From D towards DQG, one inequality at a time: BePH₂, (3e, 4o)

The model geometry is Cs, with these bond lengths in Å: Be–P 2.09; each P–H 1.43. Angles: H1–P–H2 94°, H1–P–Be 91°. H is the Coulomb Hamiltonian of 3 electrons in the 4 natural orbitals of a ²A′ CASSCF/cc-pVDZ solution, with 9 inner orbitals (7 a′, 2 a″) kept full. This finite model is defined by its integrals in double precision, and its lower bounds say nothing about the continuum.

Orbitals (Cs labels; main atomic weights; outer means beyond the valence shells):
1 (a′): on P; P 3p 56%, P 3s 38%
2 (a′): on Be; Be 2s 62%, Be 2p 29%
3 (a″): σ*(P–H); P 3p 43%, H 1s 28%, non-valence 27%
4 (a′): partly outer

The determinant Φ with occupations |2100⟩ and unpaired spins up lies at −356.4935 hartree. E is H's lowest doublet eigenvalue, in millihartree (mEh) from there, and −E will be called the correlation energy. Starting from the D lower bound, how much does each short violated inequality of type Q or G buy?

Energy bounds are rounded outwards (lower ones down, upper ones up). The gaps and percentages that follow come from the printed numbers, and are rounded up where marked ≤.

⟨H⟩ is linear in the one- and two-electron density matrices (the moments), so its minimum under conditions that every state obeys is a lower bound, here certified in interval arithmetic. The minimizing moments are called the optimum. With annihilators a, occupations n = a†a and their total N, ⟨B†B⟩ ≥ 0 for any linear combination B of monomials aa (D), a†a† (Q) or a†a (G). With S_z = S = 1/2, the sum rules are ⟨X(N↑ − 2)⟩ = ⟨X(N↓ − 1)⟩ = ⟨XS₊⟩ = 0 for X = 1 or a†a.

Full CI (11 ²A′ functions) gives a state Ψ with the leading weights |2100⟩ 0.9847, |0120⟩ 0.0095, |0102⟩ 0.0057 and occupations 1.970, 1.000, 0.019, 0.011. Ψ proves E ≤ −16.4874 and is numerically exact, so a lower bound's gap to that is its own slack. D gives E ≥ −101.5, a gap of 516% of the correlation energy, and DQG gives E ≥ −16.4875 (≤ 0.00061%, in 0.06 s). Each step below finds a few monomials that expose a violation in the last optimum, imposes the condition on all their combinations (a small block of its matrix), and minimizes again. Progress is given as a share of the way from D to DQG. Moments are uncertified, and those of the D optimum include the occupations 1.480, 1.495, 0.000, 0.024.

Step 1. The optimum violates Q on orbital 2 [on Be]. For B = a†₂↑a†₂↓, B†B = (1−n₂↑)(1−n₂↓) = 1 − n₂↑ − n₂↓ + n₂↑n₂↓ has the rounded mean 0.000 in Ψ, but −0.490 in that optimum. Then E ≥ −24.1, up by 77.4, and 91% of the way.

Step 2. The optimum violates G on orbitals 1 [on P] and 2 [on Be]. For B = a†₁↑a₂↓, B†B = (1−n₁↑)n₂↓ = n₂↓ − n₁↑n₂↓ has the rounded mean 0.000 in Ψ, but −0.032 in that optimum. Then E ≥ −19.1, up by 5.0, and 97% of the way.

Step 3. The optimum violates G on orbitals 1 [on P], 2 [on Be] and 4 [partly outer]. Take B₁ = a†₁↑a₄↓ and B₂ = a†₂↑a₁↓.
rounded mean of | Ψ | after step 2
B₁†B₁ = (1−n₁↑)n₄↓ = n₄↓ − n₁↑n₄↓ | 0.006 | 0.005
B₂†B₂ = n₁↓(1−n₂↑) = n₁↓ − n₁↓n₂↑ | 0.000 | 0.001
B₁†B₂ = a†₄↓a₁↑a†₂↑a₁↓ = −a†₂↑a†₄↓a₁↓a₁↑ | 0.000 | 0.053
In the last column the cross term's size exceeds the Cauchy–Schwarz limit √(0.005×0.001) = 0.002. For B = B₁ − B₂, ⟨B†B⟩ = 0.005 + 0.001 − 2×0.053 = −0.100, against 0.006 in Ψ. Then E ≥ −19.0, up by 0.1, and 97% of the way.

Step 4. The optimum violates G on orbitals 1 [on P] and 2 [on Be]. Take B₁ = a†₂↑a₁↓ and B₂ = a†₁↑a₂↓.
rounded mean of | Ψ | after step 3
B₁†B₁ = n₁↓(1−n₂↑) = n₁↓ − n₁↓n₂↑ | 0.000 | 0.001
B₂†B₂ = (1−n₁↑)n₂↓ = n₂↓ − n₁↑n₂↓ | 0.000 | 0.000
B₁†B₂ = a†₁↓a₂↑a†₁↑a₂↓ = −a†₁↑a†₁↓a₂↓a₂↑ | 0.000 | 0.016
In the last column B₂ has a mean square of about zero, which by Cauchy–Schwarz leaves no room for such a cross term. For B = B₁ − B₂, ⟨B†B⟩ = 0.001 + 0.000 − 2×0.016 = −0.031, against 0.000 in Ψ. Then E ≥ −18.9, up by 0.1, and 97% of the way.

Step 5. The optimum violates G on orbitals 1 [on P] and 3 [σ*(P–H)]. Take B₁ = a†₃↑a₁↓ and B₂ = a†₁↑a₃↓.
rounded mean of | Ψ | after step 4
B₁†B₁ = n₁↓(1−n₃↑) = n₁↓ − n₁↓n₃↑ | 0.985 | 0.982
B₂†B₂ = (1−n₁↑)n₃↓ = n₃↓ − n₁↑n₃↓ | 0.009 | 0.004
B₁†B₂ = a†₁↓a₃↑a†₁↑a₃↓ = −a†₁↑a†₁↓a₃↓a₃↑ | 0.097 | 0.111
For B = B₁ − 6B₂, the last column gives ⟨B†B⟩ = 0.982 + 36×0.004 − 12×0.111 = −0.206, against 0.145 in Ψ. Then E ≥ −17.6, up by 1.3, and 99% of the way.

Step 6. The optimum violates G on orbitals 1 [on P] and 4 [partly outer]. Take B₁ = a†₄↑a₁↓ and B₂ = a†₁↑a₄↓.
rounded mean of | Ψ | after step 5
B₁†B₁ = n₁↓(1−n₄↑) = n₁↓ − n₁↓n₄↑ | 0.985 | 0.984
B₂†B₂ = (1−n₁↑)n₄↓ = n₄↓ − n₁↑n₄↓ | 0.006 | 0.003
B₁†B₂ = a†₁↓a₄↑a†₁↑a₄↓ = −a†₁↑a†₁↓a₄↓a₄↑ | 0.075 | 0.086
In the last column the cross term's size exceeds the Cauchy–Schwarz limit √(0.984×0.003) = 0.054. For B = B₁ − 8B₂, ⟨B†B⟩ = 0.984 + 64×0.003 − 16×0.086 = −0.200, against 0.169 in Ψ. Then E ≥ −16.8, up by 0.8, and 99.6% of the way.

Step 7. The optimum violates G on orbitals 1 [on P], 2 [on Be] and 4 [partly outer]. Take B₁ = a†₂↑a₁↓ and B₂ = a†₂↑a₄↓.
rounded mean of | Ψ | after step 6
B₁†B₁ = n₁↓(1−n₂↑) = n₁↓ − n₁↓n₂↑ | 0.0000 | 0.0000
B₂†B₂ = (1−n₂↑)n₄↓ = n₄↓ − n₂↑n₄↓ | 0.0000 | 0.0000
B₁†B₂ = (1 − n₂↑)a†₁↓a₄↓ | 0.0000 | −0.0022
In the last column B₁ has a mean square of about zero, which by Cauchy–Schwarz leaves no room for such a cross term. For B = B₁ + B₂, ⟨B†B⟩ = 0.0000 + 0.0000 − 2×0.0022 = −0.0044, against 0.0000 in Ψ. Then E ≥ −16.6, up by 0.2, and 99.9% of the way.

Step 8. The optimum violates G on orbitals 1 [on P] and 2 [on Be]. Take B₁ = a†₂↑a₁↓ and B₂ = a†₁↑a₁↓.
rounded mean of | Ψ | after step 7
B₁†B₁ = n₁↓(1−n₂↑) = n₁↓ − n₁↓n₂↑ | 0.0000 | 0.0001
B₂†B₂ = (1−n₁↑)n₁↓ = n₁↓ − n₁↑n₁↓ | 0.0000 | 0.0000
B₁†B₂ = −n₁↓a†₁↑a₂↑ | 0.0000 | −0.0009
In the last column B₂ has a mean square of about zero, which by Cauchy–Schwarz leaves no room for such a cross term. For B = B₁ + B₂, ⟨B†B⟩ = 0.0001 + 0.0000 − 2×0.0009 = −0.0017, against 0.0000 in Ψ. Then E ≥ −16.5, up by 0.1, and 99.99% of the way.

Step 9. The optimum violates G on orbitals 1 [on P], 2 [on Be] and 4 [partly outer]. Take B₁ = n₁↑, B₂ = n₁↓ and B₃ = a†₂↑a₄↑.
rounded mean of | Ψ | after step 8
B₁†B₁ = n₁↑ | 0.98480 | 0.98482
B₂†B₂ = n₁↓ | 0.98475 | 0.98467
B₃†B₃ = (1−n₂↑)n₄↑ = n₄↑ − n₂↑n₄↑ | 0.00003 | 0.00004
B₁†B₂ = n₁↑n₁↓ | 0.98474 | 0.98466
B₁†B₃ = n₁↑a†₂↑a₄↑ | −0.00051 | 0.00072
B₂†B₃ = n₁↓a†₂↑a₄↑ | −0.00051 | 0.00006
For B = B₁ − B₂ − B₃, the last column gives ⟨B†B⟩ = 0.98482 + 0.98467 + 0.00004 − 2×0.98466 − 2×0.00072 + 2×0.00006 = −0.00111, against 0.00010 in Ψ. Then E ≥ −16.5, with no visible gain.

Step 10. The optimum violates G on orbitals 1 [on P], 2 [on Be] and 4 [partly outer]. Take B₁ = a†₄↓a₁↓, B₂ = a†₁↑a₄↑ and B₃ = a†₂↑a₄↑.
rounded mean of | Ψ | after step 9
B₁†B₁ = n₁↓(1−n₄↓) = n₁↓ − n₁↓n₄↓ | 0.98475 | 0.98468
B₂†B₂ = (1−n₁↑)n₄↑ = n₄↑ − n₁↑n₄↑ | 0.00573 | 0.00574
B₃†B₃ = (1−n₂↑)n₄↑ = n₄↑ − n₂↑n₄↑ | 0.00003 | 0.00005
B₁†B₂ = a†₁↓a₄↓a†₁↑a₄↑ = a†₁↑a†₁↓a₄↓a₄↑ | −0.07476 | −0.07479
B₁†B₃ = a†₁↓a₄↓a†₂↑a₄↑ = −a†₁↓a†₂↑a₄↓a₄↑ | 0.00090 | −0.00035
B₂†B₃ = −n₄↑a†₂↑a₁↑ | −0.00011 | −0.00044
For B = B₁ + 11B₂ + 11B₃, the last column gives ⟨B†B⟩ = 0.98468 + 121×0.00574 + 121×0.00005 − 22×0.07479 − 22×0.00035 − 242×0.00044 = −0.07429, against 0.03017 in Ψ. Then E ≥ −16.5, with no visible gain.

Some later steps, taken in the same way:
step | type | the block's lowest eigenvalue | E ≥ | of the way | gap over −E
15 | G | −0.000043 | −16.5 | 99.99% | 0.076%
20 | G | −0.000006 | −16.5 | 99.99% | 0.076%

At step 10, withdrawing the block of step 1, 2, 3, 4, 5, 6, 7, 8, 9 or 10 would cost under 0.1, under 0.1, 0.3, 0.1, 1.1, 0.9, 0.2, 0.1, under 0.1 or under 0.1 mEh. After step 20 the search finds nothing more to add.